A two-dimensional exciton near a dielectric interface in a magnetic field

At the distance d = 1 begins a medium with 1/3 times the permittivity, so v = 1/r + 0.5/√(r² + 4). In excitonic units the relative motion in the continuum plane has H = −½∇² + V, with V = −v + 0.005r² for equal masses and zero pseudomomentum in a field B = 0.2. Enclose E, the lowest level with angular momentum m = 3.

Bounds are rounded outwards (lower ones down, upper ones up), and coefficients so as to lower each tangent and raise the parabola. Gaps and percentages come from the printed numbers.

On radial functions, with measure r dr, H = −½(d²/dr² + (1/r)d/dr) + 4.5/r² + V. Near 0, v ≈ 1/r + 0.25, and far out v ≈ 1.5/r − 1/r³. Since V ≥ −1.5/r, the Coulomb level with no nodes, n = 7/2, gives E ≥ −1.5²/(2·3.5²) = −9/98. V is convex in 1/r, so it lies above its tangent at r = 5, 0.3621 − 2.651/r. Hence E ≥ 0.3621 − 2.651²/(2·3.5²) ≥ 0.0752. V is concave in r², so it lies below the parabola −0.3958 + 0.009253r² that touches at r = 5.5. Its frequency is ω = √0.018506, so E ≤ −0.3958 + 4ω ≤ 0.1484.

The positive function ψ = r³ (r + 48)^(220.8) exp(−4.9r) has
  Hψ/ψ = V − 12.005 + 1.05/r + 1098.02/(r + 48) − 24265.92/(r + 48)².
Interval arithmetic shows that this exceeds 0.115 everywhere, so by Barta's theorem E does too.
Some values, each from the unrounded v:
r | r·v | V | tangent | parabola | Hψ/ψ
0.2 | 1.05 | −5.25 | −12.9 | −0.395 | 0.332
0.5 | 1.12 | −2.24 | −4.94 | −0.393 | 0.177
1 | 1.22 | −1.22 | −2.29 | −0.387 | 0.128
3 | 1.42 | −0.427 | −0.522 | −0.313 | 0.118
4 | 1.45 | −0.282 | −0.301 | −0.248 | 0.117
5 | 1.46 | −0.168 | −0.168 | −0.164 | 0.116
8 | 1.49 | 0.134 | 0.0307 | 0.196 | 0.130
10 | 1.49 | 0.351 | 0.0970 | 0.530 | 0.169
30 | 1.50 | 4.45 | 0.274 | 7.93 | 2.57

Temple's E ≥ ⟨H⟩ − variance/(ρ − ⟨H⟩) needs a floor ρ under all but one level of m = 3. The tangent at r = 5.8, with n = 9/2, gives 0.4959 − 3.374²/(2·4.5²) ≥ 0.2148. Counting nodes in a staircase below V gives ρ = 0.335. The trial φ = r³ (1 + (437/700)r)exp(−0.91r) has Hφ = r³ (26567/17500 − 0.2584855r)exp(−0.91r) + (V + 1/r)φ, so ⟨H⟩ ≈ 0.2849 − 0.3116 + 0.1511 = 0.1244, the first term being kinetic, with variance 0.00301. Subtracting 0.00301/0.211 gives E ≥ 0.110.

Lehmann's and Ritz's bounds from r³ (1 + (α − 2/7)r)exp(−αr), with a geometric sequence of α chosen afresh in each row. The moments (uncertified) are Ritz's, and the variance is that of the mixture with the highest Temple bound. Gaps are relative to the last ⟨v⟩.
functions | first α | ratio | ⟨r⟩ | ⟨v⟩ | variance | lower | upper | gap/⟨v⟩ | seconds, given the α
1 | 0.91 | – | 5.22 | 0.312 | 0.0030 | 0.110 | 0.125 | 0.048 | 0.006
2 | 1 | 1.3 | 5.19 | 0.308 | 9.8e-4 | 0.1158 | 0.1203 | 0.015 | 0.006
3 | 0.75 | 1.2 | 5.16 | 0.309 | 6.8e-4 | 0.1172 | 0.1192 | 0.0065 | 0.009
5 | 0.9 | 1.2 | 5.11 | 0.310 | 4.1e-5 | 0.11823 | 0.11839 | 5.2e-4 | 0.01
8 | 0.6 | 1.2 | 5.11 | 0.310 | 3.4e-6 | 0.118340 | 0.118353 | 4.2e-5 | 0.02
12 | 0.5 | 1.2 | 5.11 | 0.310 | 8.8e-7 | 0.1183480 | 0.1183511 | 1.0e-5 | 0.2
17 | 0.3 | 1.2 | 5.11 | 0.310 | 2.5e-8 | 0.11835059 | 0.11835071 | 3.9e-7 | 0.03

So 0.11835059 ≤ E ≤ 0.11835071. Half of the variance comes from r < 5.8 with one function, and from r < 15 with 17. Relative to ⟨v⟩, the earlier lower bounds fall short of the best upper one by 68% (Coulomb), 14% (tangent) and 1.1% (Barta).

Some low levels:
m, level | tangent | parabola | lower | upper
0, 1 | −2.253 | −0.719 | −2.23841 | −2.23840
1, 1 | −0.379 | −0.207 | −0.34268 | −0.34267
0, 2 | −0.379 | −0.0021 | −0.31218 | −0.31217
2, 1 | −0.0938 | −0.0021 | −0.05499 | −0.05496
1, 2 | −0.0938 | 0.1484 | 0.01091 | 0.01092
0, 3 | −0.0938 | 0.2791 | 0.04305 | 0.04307
So 2p lies at least 0.0304 below 2s.